A Delsarte–Yudin test of the 2-element subsets of 19 objects with all antipodes as a ground state of −r on S¹⁷

N = 342 classical particles lie on the unit sphere in ℝ¹⁸, and r is the chord between two. The energy E sums −r over all 58311 pairs, and E₀ is its minimum. The candidate is the vectors in ℝ¹⁹ with 2 entries 17 and 17 entries −2, normalized, in the hyperplane of zero sum, together with their negatives.

Bounds are rounded outwards (lower ones down, upper ones up). Unlike other decimals, differences from a bound (also as percentages) use its printed value, and shares of the slack are rounded so that they add up.

Each has squared length 646. Moving j of the positive entries, in C(2, j) C(17, j) ways, lowers the dot product by 361j, so the inner product of the unit vectors is 1 − (19/34)j. The negatives repeat each count with the opposite sign.

With t = x·y = 1 − r²/2, a pair has f(t) = −(2 − 2t)^(1/2). The zonal polynomials of S¹⁷ are P₁ = t, P₂ = (18t² − 1)/17, P₃ = (20t³ − 3t)/17, P₄ = (440t⁴ − 120t² + 3)/323, P₅ = (528t⁵ − 220t³ + 15t)/323, … Decimals are calculated from unrounded values, and then rounded.
t | partners n | f | P₂ | P₃ | P₄ | P₅
−1 | 1 | −2 | 1 | −1 | 1 | −1
−15/34 | 34 | −1.6977494 | 1447/9826 | −1935/83521 | −0.011417 | 0.010678
−2/17 | 136 | −1.49509 | −217/4913 | 1574/83521 | 6257/1419857 | −0.0043912
2/17 | 136 | −1.3284223 | −217/4913 | −1574/83521 | 6257/1419857 | 0.0043912
15/34 | 34 | −1.0571883 | 1447/9826 | 1935/83521 | −0.011417 | −0.010678
So E/N = ½ Σ n f = −239.83278. The candidate's structure factors S_k = 1 + Σ n P_k are S₁ = 0, S₂ = 0, S₃ = 0, S₄ = 202312/83521, S₅ = 0, so it's a 3-design. Any configuration's S_k are sums of squares, and for h = Σ c_k P_k,
2E/N = 342c₀ − h(1) + Σ n (f − h) + Σ_(k≥1) c_k S_k.
A bound needs h ≤ f and c₁, c₂, … ≥ 0.

In an ideal 4-design, the 341 partners would have Σt = −1, Σt² = 18, Σt³ = −1, Σt⁴ = 37/20. Radau quadrature puts them at −1 and the roots of 20t² − 1, that is at −1, −0.2236, 0.2236, with weights 1, 170, 170. Let h touch f nearby. The divided differences of f at −1, −1/5, −1/5, 1/5, 1/5 are
order 0: −2, −1.5491933, −1.5491933, −1.2649111, −1.2649111
order 1: 0.56350833, 0.64549722, 0.71070569, 0.79056942
order 2: 0.10248612, 0.16302115, 0.19965932
order 3: 0.05044586, 0.091595421
order 4: 0.0342913
Newton's products expand as
t + 1 = 1 + P₁
(t + 1)(t + 1/5) = 23/90 + (6/5) P₁ + (17/18) P₂
(t + 1)(t + 1/5)² = 53/450 + (59/100) P₁ + (119/90) P₂ + (17/20) P₃
(t + 1)(t + 1/5)²(t − 1/5) = 83/9000 + (33/250) P₁ + (2023/4950) P₂ + (51/50) P₃ + (323/440) P₄
So h = −1.4040431 + 0.72078118 P₁ + 0.17750749 P₂ + 0.077856108 P₃ + 0.025172932 P₄. The slack f − h = (t + 1)(t + 1/5)²(t − 1/5)² f⁽⁵⁾(ξ)/120 is nonnegative, like every derivative of f. Hence E₀/N ≥ (342c₀ − h(1))/2 ≈ (342 × (−1.4040431) − (−0.4027254))/2, and
−239.8901 ≤ E₀/N ≤ −239.8327.

These bounds differ by 0.0574, which is 12% of the 0.474 saved over random positions. Of the slack, 7.0% comes from t = −15/34, 1.6% from t = −2/17, 2.3% from t = 2/17, 35.8% from t = 15/34 and 53.3% from S₄.

Lower degrees give −241.5 (degree 1, contacts at −0.003), −240.37 (degree 2, contacts at −1, 0.05) and −239.904 (degree 3, contacts at −0.257, 0.205).